Exactly solvable pieces for the spin-2 Heisenberg model on the stacked J₁–J₂ honeycomb lattice, J = (3/4, 1, 1)

Spins 2 sit on the infinite stacked J₁–J₂ honeycomb lattice (identical layers directly above each other). Its 3D cell has two sites (A1, A2), and A2(−1,0,0) is A2 shifted by (−1,0,0) cells. Each cell's eleven bonds form three symmetry classes:
class 1, J₁ = 3/4: A1–A2, A1–A2(−1,0,0), A1–A2(0,−1,0) (in a layer, making sheets)
class 2, J₂ = 1: A1–A1(1,0,0), A1–A1(0,1,0), A1–A1(1,−1,0), A2–A2(1,0,0), A2–A2(0,1,0), A2–A2(1,−1,0) (in a layer, making sheets)
class 3, J₃ = 1: A1–A1(0,0,1), A2–A2(0,0,1) (between layers, making chains)
H = Σ J Sᵢ·Sⱼ counts each bond once, with ħ = 1. Bound the ground-state energy per site, e.

Decimal bounds are rounded outwards (lower ones down, upper ones up). Gaps and percentages come from the printed numbers.

Let cₖ be the mean of ⟨S·S⟩ over class k. The classes have 3/2, 3 and 1 bonds per site, so e = (9/8)c₁ + 3c₂ + c₃. An operator inequality on a small piece, averaged over its symmetry copies, constrains c₁, c₂ and c₃ in any state. Minimizing e under such constraints gives a lower bound. A piece's sites are numbered as listed, and a sum of spins shares its letter with its quantum number.

Single bonds allow −6 ≤ c₁, c₂, c₃ ≤ 4, so e ≥ −123/4, with the optimum c = (−6, −6, −6).

Stars.
(a) On the eight-arm star {A1, A1(1,0,0), A1(−1,0,0), A1(0,1,0), A1(0,−1,0), A1(0,0,1), A1(0,0,−1), A1(1,−1,0), A1(−1,1,0)}, K = S₂+…+S₉ and T = S₁+K give S₁·K = (1/2)T(T+1) − (1/2)K(K+1) − 3, with minimum −34 at (K, T) = (16, 14) (next −32 at (15, 13), then −30 at (14, 12)). Its bonds 1–2, 1–3, 1–4, 1–5, 1–8, 1–9 (class 2) and 1–6, 1–7 (class 3) give 6c₂ + 2c₃ ≥ −34, which the last optimum's −48 violates.
(b) On the eleven-arm star {A1, A2, A1(1,0,0), A1(−1,0,0), A1(0,1,0), A1(0,−1,0), A1(0,0,1), A1(0,0,−1), A2(−1,0,0), A2(0,−1,0), A1(1,−1,0), A1(−1,1,0)}, K = S₂+…+S₁₂ and T = S₁+K give S₁·K = (1/2)T(T+1) − (1/2)K(K+1) − 3, with minimum −46 at (K, T) = (22, 20) (next −44 at (21, 19), then −42 at (20, 18)). Its three class-1, six class-2 and two class-3 bonds give 3c₁ + 6c₂ + 2c₃ ≥ −46, which the last optimum's −66 violates.
By (a) and (b), e = (1/8)(6c₂ + 2c₃) + (3/8)(3c₁ + 6c₂ + 2c₃) ≥ −17/4 − 69/4 = −43/2, now at c = (−4, −13/3, −4).

Simplices.
(c) On the triangle {A1, A1(1,0,0), A1(1,−1,0)}, T = S₁+S₂+S₃ gives S₁·S₂ + S₁·S₃ + S₂·S₃ = (1/2)T(T+1) − 9, with minimum −9 at T = 0 (next −8 at 1, then −6 at 2). Its three bonds of class 2 give 3c₂ ≥ −9, which the last optimum's −13 violates.
(d) On the tetrahedron {A1, A2, A1(1,0,0), A1(0,1,0)}, T = S₁+S₂+S₃+S₄ gives S₁·S₂ + S₁·S₃ + S₁·S₄ + S₂·S₃ + S₂·S₄ + S₃·S₄ = (1/2)T(T+1) − 12, with minimum −12 at T = 0 (next −11 at 1, then −9 at 2). Its bonds 1–2, 2–3, 2–4 (class 1) and 1–3, 1–4, 3–4 (class 2) give 3c₁ + 3c₂ ≥ −12, which the last optimum's −25 violates.
The new optimum also rests on a piece of an earlier kind.
(e) On the two-arm star {A1, A1(0,0,1), A1(0,0,−1)}, K = S₂+S₃ and T = S₁+K give S₁·K = (1/2)T(T+1) − (1/2)K(K+1) − 3, with minimum −10 at (K, T) = (4, 2) (next −8 at (3, 1), then −7 at (4, 3)). Its two bonds of class 3 give 2c₃ ≥ −10, which the last optimum's −8 satisfies.
By (e), (c) and (d), e = (1/2)(2c₃) + (5/8)(3c₂) + (3/8)(3c₁ + 3c₂) ≥ −5 − 45/8 − 9/2 = −121/8, now at c = (−1, −3, −5).

Complete multipartite pieces gain nothing, as c = (−1, −3, −5) still satisfies all 5 inequalities kept for these pieces, which aren't listed here.

Pieces with weighted inner bonds.
(f) On the 6-site piece {A1, A1(0,0,1), A1(0,0,−1), A2, A2(−1,0,0), A2(0,−1,0)}, K = S₄+S₅+S₆, L = S₂+S₃+K and T = S₁+L give S₁·L + S₄·S₅ + S₄·S₆ + S₅·S₆ = (1/2)T(T+1) − (1/2)L(L+1) + (1/2)K(K+1) − 12, with minimum −20 at (K, L, T) = (1, 5, 3) and (2, 6, 4) (next −19 at (0, 4, 2) and (3, 7, 5)). Its bonds 1–4, 1–5, 1–6 (class 1), 4–5, 4–6, 5–6 (class 2) and 1–2, 1–3 (class 3) give 3c₁ + 3c₂ + 2c₃ ≥ −20, which the last optimum's −22 violates.
(g) On the 6-site piece {A1, A2, A1(1,0,0), A1(0,1,0), A2(−1,0,0), A2(0,−1,0)}, K = S₁+S₂, L = S₃+S₄, M = S₅+S₆, N = L+M and T = K+N give 5K·N + 5S₅·S₆ + 5S₃·S₄ + 8S₁·S₂ = (5/2)T(T+1) − (5/2)N(N+1) + (5/2)M(M+1) + (5/2)L(L+1) + (3/2)K(K+1) − 108, with minimum −108 at (K, L, M, N, T) = (0, 0, 0, 0, 0), (4, 3, 3, 6, 2), (4, 3, 4, 7, 3) and (4, 4, 4, 8, 4) (next −105), up to swapping like groups of sites. Its five class-1 and six class-2 bonds, counted with their weights, give 28c₁ + 30c₂ ≥ −108, which the last optimum's −118 violates.
(h) On the 9-site piece {A1, A1(0,0,1), A1(0,0,−1), A1(1,0,0), A1(0,1,0), A1(−1,0,0), A1(−1,1,0), A1(0,−1,0), A1(1,−1,0)}, K = S₄+S₅, L = S₆+S₇, M = S₈+S₉, N = S₂+S₃+K+L+M and T = S₁+N give 3S₁·N + 2S₈·S₉ + 2S₆·S₇ + 2S₄·S₅ = (3/2)T(T+1) − (3/2)N(N+1) + M(M+1) + L(L+1) + K(K+1) − 45, with minimum −84 at (K, L, M, N, T) = (2, 2, 2, 10, 8), (2, 2, 3, 11, 9), (2, 3, 3, 12, 10) and (3, 3, 3, 13, 11) (next −82), up to swapping like groups of sites. Its nine class-2 and two class-3 bonds, counted with their weights, give 24c₂ + 6c₃ ≥ −84, which the last optimum's −102 violates.
By (f), (g) and (h), e = (247/920)(3c₁ + 3c₂ + 2c₃) + (21/1840)(28c₁ + 30c₂) + (71/920)(24c₂ + 6c₃) ≥ −247/46 − 567/460 − 1491/230 = −6019/460, now at c = (−30/23, −274/115, −514/115).

Trial states give upper bounds.
Point the spins in a plane, with A1 at 0°, A2 at 0°, and turn them by 135°, 225° and 180° per cell along the three axes. Then c₁ = (4/3)cos 0° + (8/3)cos 135°, c₂ = (4/3)cos 90° + (8/3)cos 135° and c₃ = 4cos 180°, so e ≤ −10.2781.
Put A2 down and A1 up, reversing with each step along the second or third axis. Then 2 of 3, 4 of 6 and 2 of 2 bonds are antiparallel, so c = (−4/3, −4/3, −4) and e ≤ −19/2 = −9.5.
On each antiparallel bond, with i up and j down, now apply exp(−2iθ SˣᵢSʸⱼ), and write s = sin θ, u = cos θ. These gates commute, and a partner of spin S shortens a site's mean spin by u^(2S). Summing 2S over a site's partners gives m = 32. With g = uᵐ⁻¹, a gated bond's ⟨S·S⟩ is multiplied by gᵢgⱼ + s(gᵢ + gⱼ), and any other's by u^(2S) for each partner that its ends don't share:
  c₁ = (4/3)u³² − (8/3)u⁶² − (16/3)su³¹
  c₂ = (4/3)u⁴⁰ − (8/3)u⁶² − (16/3)su³¹
  c₃ = −4u⁶² − 8su³¹
At s = 0.04, c ≈ (−1.44602, −1.45432, −4.11844) and e ≤ −10.1081.

Each row keeps the pieces above it, except in the last column. Gaps run from the exact fractions above to the −10.2781 of the coplanar state, relative to its magnitude.
pieces added | inequalities kept for these pieces (the strongest for each left side) | e ≥ | gap | e ≥ from these and single bonds
single bonds | 6 | −30.7500 | 199% | −30.7500
stars | 22 | −21.5000 | 109% | −21.5000
simplices | 3 | −15.1250 | 47% | −16.1250
complete multipartite pieces | 5 | −15.1250 | 47% | −24.5000
pieces with weighted inner bonds | 345 | −13.0848 | 27% | −13.0848
The last column also rests on:
  2c₂ + 2c₃ ≥ −20, from equal weights on the square {A1, A1(1,0,1), A1(1,0,0), A1(0,0,1)} (opposite corners first)
  2c₁ + 4c₂ ≥ −28, from equal weights on the complete bipartite graph of 2 + 3 sites {A1, A1(1,0,0), A2, A1(0,1,0), A1(1,−1,0)}
  4c₁ + 4c₂ ≥ −36, from equal weights on the complete bipartite graph of 2 + 4 sites {A1, A2, A1(1,0,0), A1(0,1,0), A2(−1,0,0), A2(0,−1,0)}
  for simplices, e = c₃ + (5/8)(3c₂) + (3/8)(3c₁ + 3c₂) ≥ −6 − 45/8 − 9/2 = −129/8
  for complete multipartite pieces, e = (1/2)(2c₂ + 2c₃) + (7/16)(2c₁ + 4c₂) + (1/16)(4c₁ + 4c₂) ≥ −10 − 49/4 − 9/4 = −49/2
Of the inequalities kept in all rows together, 364 aren't printed above, as no bound in the table needs them.

So −13.0848 ≤ e ≤ −10.2781. The coplanar state, with c ≈ (−0.5523, −1.8856, −4), leaves slack 4.6863 in (f), 35.9676 in (g) and 14.7456 in (h). Multiplied by 247/920, 21/1840 and 71/920, that is 45%, 15% and 41% of the gap of 2.8067 (101% in all, owing to rounding). With e ≤ −10.2781, single bonds and the lettered inequalities force −2.886 ≤ c₁ ≤ 1.309; −3.000 ≤ c₂ ≤ −0.814; −5.000 ≤ c₃ ≤ −0.554.

Varying J₁ alone also uses:
  9c₁ + 6c₂ + 6c₃ ≥ −54, from weights 3 (1–2, 1–3, 1–4, 1–5, 1–6) and 2 (4–5, 4–6, 5–6) on the 6-site piece {A1, A1(0,0,1), A1(0,0,−1), A2, A2(−1,0,0), A2(0,−1,0)}
The bound is then a broken line:
J₁ | optimal c | e ≥
0 to 2/5 | (−13/12, −9/4, −5) | −47/4 − (13/8)J₁
2/5 to 29/15 | (−30/23, −274/115, −514/115) | −1336/115 − (45/23)J₁
29/15 to 2 | (−12/7, −2, −31/7) | −73/7 − (18/7)J₁